16 s and d bosons between the U(5), O(6) and SU(3) limits: the lowest L = 8 level

In the interacting boson model of a nucleus, 16 bosons occupy one s and five d states. With n_d the number of d bosons, d̃_m = (−1)^m d_(−m) and T_k = [d† × d̃] coupled to rank k,
H = −Q·Q + 5 T₃·T₃, Q = d†s + s†d̃ − 0.4 (√7/2) T₂,
in units of the quadrupole strength. Bound E, the lowest energy with angular momentum L = 8.

After allowing for any numerical error, bounds are rounded outwards (lower ones down, upper ones up), and gaps come from the printed numbers. In the pair matrices, diagonal elements are rounded down, and the others away from zero.

Q = 0.6 Q′ + 0.4 Q″ mixes generators of O(6) and SU(3), so Q·Q = 0.6 Q′·Q′ + 0.4 Q″·Q″ − 0.42 T₂·T₂. In the labels σ of O(6) and τ of O(5), Q′·Q′ = σ(σ + 4) − τ(τ + 3), while Q″·Q″ = C/2 − 3L(L + 1)/8 with the SU(3) Casimir C = λ² + μ² + λμ + 3λ + 3μ, and T₂·T₂ = [4n_d(n_d + 5) − 4τ(τ + 3) + L(L + 1)]/14. Also T₃·T₃ = τ(τ + 3)/2 − L(L + 1)/10. So at L = 8, H = f − 0.6 σ(σ + 4) − 0.2 C, with f = 0.6 n_d + 0.12 n_d² + 2.98 τ(τ + 3) − 23.04, and E is at least the sum of the parts' minima. This L allows τ = 4, 5, 6, 7, 8, … with n_d = τ, τ + 2, …, and f is least at n_d = 4, τ = 4. With σ ≤ 16 and C ≤ 32·35 (at λ = 32, μ = 0), E ≥ 64.72 − 192 − 224 ≥ −351.28. The first two parts both conserve τ, and together are tridiagonal in n_d, since σ(σ + 4) = 16·20 − P†P with P = d̃·d̃ − s². At τ = 4 the diagonal is (−48.08, −54.08, −49.52, −34.4, −8.72, 27.52, 74.32) and the off-diagonal −0.6·(√3432, √5400, √5712, √4560, √2520, √552), with no eigenvalue below −119.52. Next, τ = 5 has none below −82.90, τ = 6 none below −40.12 and τ = 7 none below 8.83, nor do the remaining τ. So E ≥ −119.52 − 224 ≥ −343.52.

H is also a sum over 120 pairs, once one-body terms are shared among 15 partners. On the pair states (s², d²) of spin 0, (sd, d²) of spin 2 and d² of spin 4, the pair Hamiltonian, rounded so that its lowest eigenvalues can only fall, is [−0.6667, −4.4722; −4.4722, −13.7974], [−1.952, 1.4967; 1.4967, 8.8826] and 1.6026, with lowest eigenvalues ≥ −15.1759, −2.155 and 1.6026. So E ≥ 120·(−15.1759) ≥ −1821.11. Fixing ⟨L·L⟩ = 72 gives −729.95. That optimum is no state, since its unrounded moments give ⟨|d†s − s†d̃|²⟩ ≈ −236 and ⟨T₃·T₃⟩ ≈ −81.

Squares of one-body operators can't be negative, so they can be subtracted from H first, as can any multiple of L·L − 72, which vanishes in this sector. The best choice, rounded, is O₁†·O₁ + 5.4 T₃·T₃ + 0.31 (L·L − 72), with O₁ = −0.2 d†s + 0.3 s†d̃. The pair matrices become [−0.5074, −4.2039; −4.2039, 3.9606], [−2.5434, 1.4967; 1.4967, 1.0206] and −3.0394, with lowest eigenvalues ≥ −3.0341, −3.0886 and −3.0394. So E ≥ 120·(−3.0886) ≥ −370.64. Unrounded, the bound is −367.19. Reoptimized, it falls to −368.21 without the squares of rank 2 and −574.40 without T₃·T₃, while any other one kind can be left out to these digits.

The lowest L = 8 states of the three symmetry limits, and diagonalization (602 states), give upper bounds. The relaxations' moments are uncertified.
source | bound on E | ⟨n_d⟩ | ⟨n_d²⟩ | ⟨Q·Q⟩ | ⟨T₃·T₃⟩
U(5) vibrator | ≤ −128.07 | 4.00 | 16.00 | 162.08 | 6.80
O(6) γ-soft rotor | ≤ −265.61 | 7.88 | 65.74 | 299.61 | 6.80
SU(3) rotor | ≤ −266.10 | 10.71 | 118.09 | 344.77 | 15.73
diagonalization | ≤ −303.75 | 8.77 | 80.65 | 351.92 | 9.63
with squares (30 ms) | ≥ −367.19 | 8.80 | 87.69 | 367.19 | 0.00
pairs and L·L (20 ms) | ≥ −729.95 | 13.05 | 208.87 | 327.04 | −80.58
So −343.52 ≤ E ≤ −303.75, with the lower bound from the tridiagonal matrices. Relative to the quadrupole energy 351.92, the gaps are 14% for the separate Casimirs, 11% for the tridiagonal bound, 121% for pairs with ⟨L·L⟩ fixed and 18% with squares. Those last two fix only the mean of L·L, and mixing 3/44 of the true L = 32 level into the L = 0 one meets that at the energy (3/44)·192.32 + (41/44)·(−362.70) ≈ −324.86, which no positivity condition could exclude.

Two lower bounds and the upper bound, for even L up to 8:
L | tridiagonal | with squares | E ≤
0 | −405.81 | −389.51 | −362.70
2 | −395.55 | −387.66 | −356.61
4 | −381.76 | −383.36 | −343.96
6 | −364.42 | −376.55 | −326.03
8 | −343.52 | −367.19 | −303.75
E(2) − E(0) lies between −24.96 and 32.90, so these bounds don't order the two.